Local-energy lower bounds in the ¹S sector of charges −1, −1, +3/2 with masses 1, 1, 3

Particles 1, 2 and 3 have charges −1, −1, +3/2 and masses 1, 1, 3, and move in continuous space. The first two are identical, with spin ½. With ħ = 1,
H = p₁²/2 + p₂²/2 + p₃²/6 − 1.5/r₁ − 1.5/r₂ + 1/r₁₂,
where r₁ and r₂ are measured from particle 3 and p₃ = −p₁ − p₂.
The ¹S sector has L = 0, even parity and symmetry in the positions of 1 and 2. Its continuum starts at E∞ = −0.84375, the 1s energy of the pair (1, 3), whose reduced mass is 0.75. Bound the bottom E₁ of its spectrum from below without knowing any higher level, with gaps relative to the binding energy B = E∞ − E₁.

Bounds and the final range are rounded outwards (lower ends down, upper ends up). Gaps come from the printed numbers.

Barta's inequality. Take φ = exp(−S), which needn't be normalizable. Writing ψ = φf gives ⟨H⟩ = ∫ |φ|² Σᵢ|∇ᵢf|²/(2mᵢ) + ⟨Hφ/φ⟩, so E₁ is at least the infimum of the local energy Hφ/φ = V + Σᵢ(ΔᵢS − |∇ᵢS|²)/(2mᵢ). The poles of the potential V cancel if S's slope in each distance is exactly that pair's reduced mass times its attraction, here 0.75 × 1.5 and −0.5 × 1. That gives S₀ = 1.125r₁ + 1.125r₂ − 0.5r₁₂ and, with θᵢ the angle at particle i,
Hφ/φ = −1.9375 + 0.5625 cos θ₁ + 0.5625 cos θ₂ − 0.421875 cos θ₃.
This is least on a straight line, since a stationary triangle would need all three cosines' coefficients to share a strict sign. With particle 1, 2 or 3 in the middle it is −2.359375, −2.359375 or −0.390625, so E₁ ≥ −2.359375. Dropping the repulsion and p₃² gives −2.25, which is better. From above, 154 Hylleraas terms give E₁ ≤ −1.09072, which sets the scale B ≈ 0.2470.

Cubic corrections. Take S = S₀ + P/(ℓ² + r₁² + r₂²) with ℓ = 2, where the cubic P leaves those slopes unchanged wherever two particles meet. Hφ/φ is concave in P, so the best P solves a convex problem. Its terms were dropped one at a time, always the one least missed on a sample of triangles. The table admits them in the reverse order, and gives the best bound so far:
term added | E₁ ≥ | gap/B
r₁₂² | −2.359375 | 5.1
(r₁ + r₂)(r₁r₂ − r₁₂²) | −1.956 | 3.5
(r₁³ + r₂³) | −1.64 | 2.2
[r₁r₂(r₁ + r₂ − r₁₂) + r₁₂(r₁² + r₂²)/2] | −1.64 | 2.2
r₁₂³ | −1.473 | 1.5
(r₁² + r₂²) | −1.424 | 1.3
With all the terms, ℓ = 0.4 gives −1.616, ℓ = 0.9 gives −1.521, ℓ = 4 gives −1.478 and ℓ = 10 gives −1.738.

Certificates. Clearing denominators turns Hφ/φ − E into a polynomial of degree 11, and its Bernstein coefficients are checked to be nonnegative on boxes of size and shape that cover all triangles, however large. With P's coefficients rounded, which can cost a little,
P = 0.84r₁₂² − 0.23(r₁ + r₂)(r₁r₂ − r₁₂²) proves E₁ ≥ −1.962;
P = 0.72r₁₂² − 0.32(r₁³ + r₂³) − 0.11(r₁ + r₂)(r₁r₂ − r₁₂²) proves E₁ ≥ −1.646;
P = 0.58(r₁² + r₂²) + 0.55r₁₂² − 0.61(r₁³ + r₂³) − 0.22r₁₂³ − 0.39(r₁ + r₂)(r₁r₂ − r₁₂²) + 0.42[r₁r₂(r₁ + r₂ − r₁₂) + r₁₂(r₁² + r₂²)/2] proves E₁ ≥ −1.435. On a few triangles, the local energy of S₀ compares as follows with that for the last P, whose three parts use the unrounded slopes:
r₁, r₂, r₁₂ | Hφ/φ for S₀ | S's three slopes | V | terms linear in S | quadratic term | Hφ/φ
0.7, 1.4, 0.7 | −2.36 | 1.12, 0.876, −0.237 | −1.786 | 2.262 | −1.786 | −1.310
0.7, 1.4, 1.4 | −1.41 | 1.12, 0.892, −0.0903 | −2.50 | 2.64 | −1.37 | −1.23
0.7, 1.4, 2.1 | −0.39 | 1.17, 0.938, −0.0439 | −2.738 | 2.814 | −1.046 | −0.970
0.7, 3.5, 2.8 | −2.36 | 1.15, 0.461, 0.0212 | −2.21 | 2.34 | −1.18 | −1.05
1.4, 7, 7 | −1.37 | 1.19, 0.396, 0.00600 | −1.14 | 1.19 | −1.07 | −1.02
2.1, 2.8, 3.5 | −1.15 | 0.886, 0.617, 0.0689 | −0.96 | 0.61 | −0.85 | −1.20

What holds the cubic bound down at ℓ = 2. The dual optimum (uncertified) is a distribution over the triangles where Hφ/φ is least, here with r₁ ≤ r₂. Each row merges nearby triangles and shows the heaviest:
weight | r₁, r₂, r₁₂
54% | 1.50, 1.52, 2.50
19% | infinitely large, as 1.00 : 1.00 : ≈ 0 (flat)
13% | ≈ 0, 1.47, 1.47 (flat)
11% | 0.788, 0.788, ≈ 0 (flat)
3% | infinitely large, as ≈ 0 : 1.00 : 1.00 (flat)
< 1% | all others

Higher degrees. Take S = S₀ + P/(ℓ² + r₁² + r₂²)ⁿ, with P of degree 2n + 1 and ℓ from a coarse scan:
n | coefficients | ℓ | E₁ ≥ | gap/B | seconds
1 | 6 | 2 | −1.424 | 1.3 | 0.4
2 | 23 | 2 | −1.1465 | 0.23 | 1
3 | 55 | 1 | −1.107 | 0.066 | 7
4 | 106 | 2 | −1.09299 | 0.0092 | 30
So −1.09299 ≤ E₁ ≤ −1.09072. The binding energy lies between 0.24697 and 0.24924.